Three electrons in a double well, in one dimension

Three electrons (ħ = m = 1) move in the continuum on the whole line, in the potential v(x) = −4/cosh²(x + 1.5) − 4/cosh²(x − 1.5). They have the softened Coulomb repulsion w(r) = 1/√(r² + 1). E is the lowest doublet, and E′ the lowest quartet.

Bounds, including those on v and orbital energies, are rounded outwards (lower ones down, upper ones up). Gaps come from the printed numbers.

Cutting the line at ±9 with Neumann conditions can only lower E, and v ≥ −0.001 outside. With one, two or three electrons out there, their repulsion dropped and the rest bounded as below, the energy is at least −5.441 − 0.001 = −5.442, −2.926 − 2 × 0.001 = −2.928 or −3 × 0.001 = −0.003. So a lower bound for |x| < 9 holds on the whole line, up to −5.442.

Inside the cuts, orbitals 1 to 5 have energies of at least −2.926, −2.842, −1.295, −0.784, −0.101. Dropping w gives E ≥ −2 × 2.926 − 2.842 = −8.694.

A preliminary trial state gives E ≤ −7.17. Bazley's inequality w ≥ P[P(w + c)⁻¹P]⁻¹P − c holds for any projection P and shift c > 0. If P keeps the orbital products with energy under the cutoff −7.17 + 3c, all others stay at or above −7.17, and a finite matrix gives the bound. Projected singly, the pairs in the orbitals (1,1,2), even or odd under exchange, would trade means for harmonic means:
pair | number | ⟨w⟩ | 1/⟨1/(w + 0.2)⟩ − 0.2
(1,1) even | 1 | 0.601 | 0.508
(1,2) odd | 1.5 | 0.597 − 0.254 ≈ 0.343 | 0.330
(1,2) even | 0.5 | 0.597 + 0.254 ≈ 0.851 | 0.826
First order is about −8.694 + 0.601 + 1.5 × 0.343 + 0.5 × 0.851 ≈ −7.153. The cutoff −6.57 keeps seven doublets and gives −7.188. The best trial state's main configurations in the first eight orbitals have these uncertified weights.
orbitals | energy | in that matrix's lowest state | in the best trial state
(1,1,2) | −2 × 2.926 − 2.842 = −8.694 | 0.9933 | 0.9918
(1,2,3) | −2.926 − 2.842 − 1.295 = −7.063 | 0.0051 | 0.0049
(1,1,4) | −2 × 2.926 − 0.784 = −6.636 | 0.0016 | 0.0018
(1,2,5) | −2.926 − 2.842 − 0.101 = −5.869 | left out | 0.0005
(2,3,3) | −2.842 − 2 × 1.295 = −5.432 | left out | 0.0003
(1,3,4) | −2.926 − 1.295 − 0.784 = −5.005 | left out | 0.0002
all others | – | under 0.0005 | 0.0005

Rayleigh–Ritz with walls at ±9 gives upper bounds, and gaps are relative to w's effect, 1.52.
c | cutoff | Neumann states | lower | upper | gap | time
0.2 | −6.57 | 7 | −7.188 | −7.165 | 1.5% | 40 ms
0.5 | −5.67 | 20 | −7.180 | −7.167 | 0.86% | 50 ms
1 | −4.17 | 60 | −7.1728 | −7.1700 | 0.18% | 90 ms
2 | −1.17 | 348 | −7.17102 | −7.17057 | 0.030% | 0.15 s
3 | 1.83 | 1061 | −7.170782 | −7.170681 | 0.0066% | 0.86 s
So −7.170782 ≤ E ≤ −7.170681. Removing electrons in turn (the least spin is lowest, by Lieb–Mattis) leaves two electrons in [−5.44061, −5.44059], costing 1.730071 to 1.730192, then one electron in [−2.92568, −2.92567], costing 2.51491 to 2.51494.

The same method encloses the other state.
state | bound without w (inside the cuts) | main orbitals and weight | lower | upper | minus E
lowest quartet | −7.063 | (1,2,3), 99% | −5.71659 | −5.71647 | [1.454091, 1.454312]

Other repulsions give:
w | E | E′ − E
0.1/√(r² + 1) | [−8.53927, −8.53925] | [1.61374, 1.61377]
0.25/√(r² + 1) | [−8.30929, −8.30922] | [1.58775, 1.58785]
0.5/√(r² + 1) | [−7.92775, −7.92756] | [1.54394, 1.54419]
1.5/√(r² + 1) | [−6.42241, −6.42186] | [1.15186, 1.36241]